10 repelling beads joined by 14 springs

Classical beads a to j move in a plane. Each of the springs ab, aj, bc, bd, bj, cd, ci, de, ef, ei, fg, fh, fi, gh has the energy r²/2, and each of the 45 pairs of beads adds 1/r², r being their distance. Springs can cross. Enclose the lowest energy E₀.

Bounds are rounded outwards (lower ones down, upper ones up), the best c down, and energies in other dimensions up. Unless stated otherwise, gaps come from the printed bounds.

For any w > 0, 1/r² ≥ m(w) − wr²/2 with m = √(2w), and equality at w = 2/r⁴. Giving each pair a weight w leaves Σ m(w) plus a quadratic form in the positions, with the matrix Ω = L − L(w), where L is the springs' graph Laplacian and L(w) that of the weights. So Ω ⪰ 0 proves E₀ ≥ Σ m(w).

Equal weights. The degrees are 2, 4, 3, 3, 3, 4, 2, 2, 3, 2, and det(λ − L) = λ(λ − 1)(λ − 3)³(λ − 5)²(λ³ − 8λ² + 15λ − 4). Its lowest nonzero root, 0.31867, must cover the eigenvalue 10w of L(w), so w = 0.03186 (rounded down) and E₀ ≥ 11.35.

Paths. There are 14, 14, 9, 4, 4 pairs at graph distances D = 1, 2, 3, 4, 5. Try w = c/D⁴. By Cauchy–Schwarz a pair's r² is at most D times the sum of r² along a shortest path, so it loads each spring there by c/D³, shared equally among such paths. The loads, divided by c, are
ci de: 1 + 3/8 + (9/2)/27 + 2/64 + 2/125 = 1.5889
bc bd ef fi: 1 + 3/8 + (5/2)/27 + 2/64 + 2/125 = 1.5148
ab bj fg fh: 1 + 2/8 + 2/27 + 1/64 + 2/125 = 1.3557
cd ei: 1 + 1/8 = 1.125
aj gh: 1
Loads up to 1 keep Ω ⪰ 0, so c ≈ 0.6294. The unrounded c gives m ≈ 1.1219, 0.2805, 0.1247, 0.0701, 0.0449 and E₀ ≥ 21.21. Testing Ω directly allows c = 0.6794, for 22.04.

Free weights. E is convex in the Gram matrix of the beads, so its minimum in 9 dimensions is easy to find, and its unrounded distances give the best w, here rounded down.
pairs | D | r | w | m | r in 2D
ab bj fg fh | 1 | 1.297 | 0.706 | 1.1883 | 1.30
aj gh | 1 | 1.165 | 1.08 | 1.4697 | 1.16
bc bd ef fi | 1 | 1.348 | 0.604 | 1.0991 | 1.35
cd ei | 1 | 1.206 | 0.944 | 1.3740 | 1.20
ci de | 1 | 1.392 | 0.532 | 1.0315 | 1.39
ac ad cj dj eg eh gi hi | 2 | 2.509 | 0.0504 | 0.3175 | 2.37–2.65
be bi cf df | 2 | 2.667 | 0.0395 | 0.2811 | 2.67
ce di | 2 | 1.842 | 0.173 | 0.5882 | 1.84
ae ai cg ch dg dh ej ij | 3 | 3.849 | 0.0091 | 0.1349 | 3.76–3.95
bf | 3 | 3.804 | 0.00954 | 0.1381 | 3.81
af bg bh fj | 4 | 4.997 | 0.0032 | 0.0800 | 5.01
ag ah gj hj | 5 | 6.177 | 0.00137 | 0.0523 | 6.14–6.25
Ω has the diagonal 0.089, 1.285, 0.589, 0.589, 0.589, 1.285, 0.089, 0.089, 0.589, 0.089, and exact elimination finds only the positive pivots 0.09, 0.315, 0.392, 0.230, 0.105, 0.244, 0.006, 0.004, 0.001. So E₀ ≥ 23.487. Weights of 14 digits (0.02 s) give 23.505, and with the best of 150 descents in 2D,
23.505 ≤ E₀ ≤ 23.523.

Relative to the upper bound, the gap is 52% with equal weights, 9.8% with paths, 6.3% with the best c and 0.077% with free weights. The relaxed optimum spans 4 dimensions (numerically), with Σx² = 46.7, 1.46, 0.679, 0.679 along its principal axes. The trial has Σx² = 46.9, 2.80. Of the gap, from unrounded values, under 0.1% is the quadratic form Ω, and the tangents lose over 99.9%, led by the rows of ac (91.7%) and ae (7.0%). The best energies found in 1D (31.155) and in 3D (23.506) obey the same bound.